Ground-state bootstrap of three planar rotors with dipole-like coupling

The angles φⱼ have period 2π, and nⱼ = −i ∂/∂φⱼ has no cut-off. H = n₁² + 2n₂² + n₃² + V, with
  V = cos φ₁ − cos φ₃ − 3 cos(φ₁ + φ₂) − 3 cos(φ₁ + φ₃) − cos(φ₁ − φ₃) − cos(φ₁ − φ₂).
Bound the ground energy E₀ on both sides.

Bounds are rounded outwards (lower ones down, upper ones up). Gaps and growth factors come from the printed numbers.

The ground state is invariant under (φ₁, φ₂, φ₃) → (−φ₁, −φ₂, −φ₃). For an angle θ, write i[H, θ] = 2κm with [θ, m] = i, and V′ = i[m, V]. The stationarity of m sin tθ is the recursion 2κt⟨m cos tθ m⟩ = ⟨V′ sin tθ⟩ − ½κt³⟨cos tθ⟩. For instance, at t = 1:
  θ = φ₁ + φ₂: κ = 3, m = (n₁ + 2n₂)/3, V′ = (−sin φ₁ + 9 sin(φ₁ + φ₂) + 3 sin(φ₁ + φ₃) + sin(φ₁ − φ₃) − sin(φ₁ − φ₂))/3
    ⟨m cos θ m⟩ = (9 − ⟨cos φ₂⟩ + ⟨cos 2φ₁⟩ − 9⟨cos(φ₁ + φ₂)⟩ − ⟨cos 2φ₂⟩ + ⟨cos(φ₂ + φ₃)⟩ + 3⟨cos(φ₂ − φ₃)⟩ + ⟨cos(2φ₁ + φ₂)⟩ − 9⟨cos(2φ₁ + 2φ₂)⟩ − 3⟨cos(2φ₁ + φ₂ + φ₃)⟩ − ⟨cos(2φ₁ + φ₂ − φ₃)⟩)/36
  θ = φ₁ + φ₃: κ = 2, m = 0.5n₁ + 0.5n₃, V′ = −0.5 sin φ₁ + 0.5 sin φ₃ + 1.5 sin(φ₁ + φ₂) + 3 sin(φ₁ + φ₃) + 0.5 sin(φ₁ − φ₂)
    ⟨m cos θ m⟩ = (6 + ⟨cos φ₁⟩ − ⟨cos φ₃⟩ − 4⟨cos(φ₁ + φ₃)⟩ + ⟨cos(φ₂ + φ₃)⟩ + 3⟨cos(φ₂ − φ₃)⟩ + ⟨cos(2φ₁ + φ₃)⟩ − ⟨cos(φ₁ + 2φ₃)⟩ − 3⟨cos(2φ₁ + φ₂ + φ₃)⟩ − 6⟨cos(2φ₁ + 2φ₃)⟩ − ⟨cos(2φ₁ − φ₂ + φ₃)⟩)/16

For a real periodic F, H is the local energy ε = (H exp F)/exp F plus a positive form in the operators ∂ⱼ − ∂ⱼF. Take
  F = −0.16 cos φ₁ + 0.16 cos φ₃ + 0.53 cos(φ₁ + φ₂) + 0.56 cos(φ₁ + φ₃) + 0.25 cos(φ₁ − φ₃) + 0.28 cos(φ₁ − φ₂)
  ∂₁F = 0.16 sin φ₁ − 0.53 sin(φ₁ + φ₂) − 0.56 sin(φ₁ + φ₃) − 0.25 sin(φ₁ − φ₃) − 0.28 sin(φ₁ − φ₂)
  ∂₂F = −0.53 sin(φ₁ + φ₂) + 0.28 sin(φ₁ − φ₂)
  ∂₃F = −0.16 sin φ₃ − 0.56 sin(φ₁ + φ₃) + 0.25 sin(φ₁ − φ₃)
  ε = −0.94065 + 0.7104 cos φ₁ + 0.1296 cos φ₂ − 0.7104 cos φ₃ − 0.1356 cos 2φ₁ − 1.41 cos(φ₁ + φ₂) − 1.88 cos(φ₁ + φ₃) − 0.5 cos(φ₁ − φ₃) − 0.16 cos(φ₁ − φ₂) + 0.1484 cos 2φ₂ − 0.2893 cos(φ₂ + φ₃) − 0.3668 cos(φ₂ − φ₃) + 0.0128 cos 2φ₃ − 0.0848 cos(2φ₁ + φ₂) − 0.0896 cos(2φ₁ + φ₃) − 0.04 cos(2φ₁ − φ₃) − 0.0448 cos(2φ₁ − φ₂) + 0.0896 cos(φ₁ + 2φ₃) + 0.04 cos(φ₁ − 2φ₃) + 0.42135 cos(2φ₁ + 2φ₂) + 0.2968 cos(2φ₁ + φ₂ + φ₃) + 0.1325 cos(2φ₁ + φ₂ − φ₃) + 0.3136 cos(2φ₁ + 2φ₃) + 0.0625 cos(2φ₁ − 2φ₃) + 0.1568 cos(2φ₁ − φ₂ + φ₃) + 0.07 cos(2φ₁ − φ₂ − φ₃) + 0.1176 cos(2φ₁ − 2φ₂)
A sum of squares proves ε ≥ −4.27, so E₀ ≥ −4.27.

At level L, an operator O combines products of up to L of V's exponentials, and of up to L − 1 with one nⱼ. Every state has ⟨O†O⟩ ≥ 0, and the ground state is stationary and has ⟨O†[H, O]⟩ ≥ 0 too. The least and greatest ⟨H⟩ that they allow bound E₀, by exactly checked semidefinite duals. The gap is from the lower bound to the best trial energy, relative to the energy gained from V, −E₀ ≈ 3.31.

L | operators | lower, from ⟨O†O⟩ alone | lower | upper | gap | seconds
1 | 16 | −4.00 | −3.80 | none | 0.15 | 0.1
2 | 100 | −3.385 | −3.333 | −1.88 | 0.0069 | 45

Trial states give E₀ ≤ −3.16 (a product state) and E₀ ≤ −3.310 (all |nⱼ| ≤ 9). With constraints left out at level 2:

restriction | lower | distance from the best trial energy grows by
no new operator uses φ₁ + φ₂ | −3.407 | ×4.2
no new operator uses φ₁ | −3.342 | ×1.4
no new operator uses φ₃ | −3.339 | ×1.3

The constraints bound other means too. The last two columns are uncertified.

mean of | certified at level 2, with ⟨H⟩ ≤ the trial energy | an optimum of ⟨O†O⟩ ≥ 0 at level 1 | product state
cos(φ₁ − φ₂) | [0.478, 0.560] | 0.59 | 0.63
cos(φ₁ + φ₂) | [0.637, 0.679] | 0.67 | 0.63
cos(φ₁ − φ₃) | [0.508, 0.594] | 0.60 | 0.67
cos(φ₁ + φ₃) | [0.683, 0.725] | 0.71 | 0.67

Second-order perturbation theory gives −5.17, which is provably too low. The harmonic approximation min V + ½Σω, with min V ≈ −8 and ω ≈ 2.12, 3.49, 4.83, gives −2.78, which is provably too high.